Levels of the one-dimensional well (1 + x)/(1 + x²)³, from integrals of the potential

On the whole line, H = −d²/dx² − g v(x), with v = (1 + x)/(1 + x²)³. Write its levels as −κ², with κ₁ > κ₂ > …. Bound κ₁ for g = 0.6, 2, 5.4, 10, 20 and 50, using only integrals of v and its derivatives. Relative errors are in brackets.

Bounds are rounded outwards (lower ones down, upper ones up). Percentages come from the printed numbers.

The Faddeev–Zakharov trace identities say that Σκ = I₁ + m₀, Σκ³ = I₃ − 3m₂, Σκ⁵ = I₅ + 5m₄ and Σκ⁷ = I₇ − 7m₆. The I are the Korteweg–de Vries integrals below, and mₙ = −∫₀^∞ kⁿ ln|t(k)| dk/π, where t is the transmission amplitude. Since |t| ≤ 1, the mₙ are moments of a positive measure, and dropping them gives bounds that alternate in direction.

Here v′ = −(−1 + 6x + 5x²)/(1 + x²)⁴ and v″ = 6(−1 − 3x + 7x² + 5x³)/(1 + x²)⁵. Over the whole line, and enclosed in interval arithmetic,
∫v = 3π/8 ≈ 1.178097
∫v² = 35π/128 ≈ 0.8590292
∫v³ = 3861π/16384 ≈ 0.7403375
∫v⁴ = 28509π/131072 ≈ 0.6833165
∫v′² = 189π/256 ≈ 2.319379
∫vv′² = 7293π/16384 ≈ 1.3984152
∫v″² = 891π/128 ≈ 21.86843

I₁ = (1/4)∫gv ≈ 0.2945243g
I₃ = (3/16)∫g²v² ≈ 0.1610680g²
I₅ = (5/32)∫(g³v³ − g²v′²/2) ≈ 0.1156777g³ − 0.1812015g²
I₇ = (35/256)∫(g⁴v⁴ − 2g³vv′² + g²v″²/5) ≈ 0.09342218g⁴ − 0.3823792g³ + 0.5979649g²

For g ≤ 5.4 there is exactly one level: I₁ > 0 requires one, a wall at x = 0.25 removes at most one, and a validated node count finds none on either side of it. So κ₁ lies above I₁ and I₅^(1/5) (if I₅ > 0), and below I₃^(1/3) and I₇^(1/7). Cauchy–Schwarz does better: m₂² ≤ m₀m₄ raises the lower bound, and m₄² ≤ m₂m₆ lowers the upper one. Errors are measured from the middle of the node count's interval.
- g = 0.6: the four integrals are about 0.176715, 0.0579845, −0.0402462 and 0.144781. So κ₁ is above 0.176 (42%), and below 0.388 (28%) and 0.759 (150%). Cauchy–Schwarz leaves 0.209 (31%) to 0.358 (18%), and node counting gives 0.3039 < κ₁ < 0.3040.
- g = 2: the four integrals are about 0.589049, 0.644272, 0.200616 and 0.827581. So κ₁ is above 0.589 (28%) and 0.725 (11%), and below 0.864 (5.7%) and 0.974 (19%). Cauchy–Schwarz leaves 0.778 (4.9%) to 0.835 (2.1%), and node counting gives 0.8177 < κ₁ < 0.8178.
- g = 5.4: the four integrals are about 1.59043, 4.69674, 12.9312 and 36.6631. So κ₁ is above 1.590 (4.8%) and 1.6685 (0.12%), and below 1.6747 (0.25%) and 1.6729 (0.14%). Cauchy–Schwarz leaves 1.6689 (0.099%) to 1.67107 (0.031%), and node counting gives 1.670548 < κ₁ < 1.670549.

With any number of levels, κ₁³ ≤ I₃, κ₁⁷ ≤ I₇ and κ₁² ≥ I₅/I₃. If κ₁³ has to exceed I₃/2, then κ₁⁵ + (I₃ − κ₁³)^(5/3) ≥ I₅ is stronger.
- g = 10: the four integrals are about 2.94524, 16.1068, 97.5576 and 611.639. So κ₁ is below 2.526 (1.0%) and 2.50076 (0.030%), and above 2.461 (1.6%) and 2.4977 (0.093%). As I₁ exceeds the best upper bound, there are at least two levels. Node counting gives 2.500018 < κ₁ < 2.500019, and numerically κ ≈ 2.500 and 0.7030, whose cubes make up 99% of I₃.
- g = 20: the four integrals are about 5.89049, 64.4272, 852.941 and 12127.7. So κ₁ is below 4.01 (4.8%) and 3.8318 (0.17%), and above 3.63 (5.1%) and 3.8237 (0.042%). As I₁ exceeds the best upper bound, there are at least two levels. Node counting gives 3.82532 < κ₁ < 3.82533, and numerically κ ≈ 3.825, 2.026 and 0.2370, whose cubes make up 99.8% of I₃.
- g = 50: the four integrals are about 14.7262, 402.670, 14006.7 and 537586. So κ₁ is below 7.39 (14%) and 6.587 (1.5%), and above 5.89 (9.3%) and 6.14 (5.4%). As I₁ exceeds twice the best upper bound, there are at least three levels. Node counting gives 6.4913 < κ₁ < 6.4914, and numerically κ ≈ 6.491, 4.695, 2.886 and 1.080, whose cubes make up 99.9% of I₃.